Two electrons on a 3-sphere, between two solvable couplings

Two electrons on the surface of a 3-sphere in ℝ⁴ have H = −½(∇₁² + ∇₂²) + V, with V = 5/r along the chord r, for unit radius. For a radius of 5 bohr the energy is E/25 hartree. E is the lowest level of symmetry ³P°, whose states are functions of r times z₁ − z₂.

Bounds are rounded outwards (lower ones down, upper ones up), and λ's fraction of the way between the solvable couplings is rounded down. Relative errors come from the printed numbers.

Write the state as f(r) times the free state with orbital momenta 0 and 1. On f, H = 3/2 + K + V, and means ⟨…⟩ have the weight r⁴(4 − r²)^(1/2) on [0, 2]. Here Krᵏ = ¼k(k + 6) rᵏ − k(k + 3) rᵏ⁻². With V = λ/r and ε = E − 3/2, f = Σcₖrᵏ needs k(k + 3)cₖ = λcₖ₋₁ + [¼(k − 2)(k + 4) − ε]cₖ₋₂, with c₀ = 1.

To end at degree 1 the series needs ε = 7/4, and then c₁ = (1/4)λ and c₂ = −7/40 + (1/40)λ². The largest zero of c₂, λ² = 7, λ ≈ 2.64575, gives the nodeless ground state f ≈ 1 + 0.6614r.

To end at degree 2 the series needs ε = 4, and then c₁ = (1/4)λ, c₂ = −2/5 + (1/40)λ² and c₃ = −(77/1440)λ + (1/720)λ³. The largest zero of c₃, λ² = 77/2, λ ≈ 6.20484, gives likewise f ≈ 1 + 1.551r + 0.5625r².

ε(λ) is concave, being a minimum of linear functions, and λ = 5 lies at least 0.66147 of the way from 2.64575 to 6.20484, so ε ≥ 7/4 + 0.66147 × 9/4 ≥ 3.238. The two exact states, used as trial states, give the tangents 7/4 + 2.35425 × 0.64649 ≤ 3.2720 and 4 − 1.20484 × 0.62018 ≤ 3.2528, whose slopes are their means of 1/r.

At λ = 5 itself, take ε = 3.03, the best from a scan, and stop at degree 2, working with exact coefficients and rounding only for display:
f ≈ 1 + 1.25r + 0.322r²
(K + V − 3.03)f ≈ 0.01000r + 0.3123r².
Both are positive, so Barta gives ε ≥ 3.03.

⟨Krᵏ⟩ = 0 and ⟨r⟩ = μ = (512/105)/π ≈ 1.552140 give ⟨r²⟩ = 5/2, ⟨r³⟩ = (8/3)μ and ⟨r⁴⟩ = 7. So Barta's unrounded f has ⟨f²⟩ ≈ 14.454, mean 3.03 + 0.2186854 and variance 0.001228. The series ends at degree 3 with one change of sign at λ ≈ 3.411, where the second level is therefore at least 27/4, and it rises with λ, so Temple subtracts 0.001228/(27/4 − 3.2486854).

Against the estimate ε ≈ 3.24842839 from 14 powers:
method | ε | relative error
chord | ≥ 3.238 | 0.32%
series of degree 2 | ≥ 3.03 | 6.7%
Temple | ≥ 3.248334 | 0.0029%
better tangent | ≤ 3.2528 | 0.13%
mean of Barta's f | ≤ 3.24869 | 0.0081%
Hence 4.748334 ≤ E ≤ 4.74869.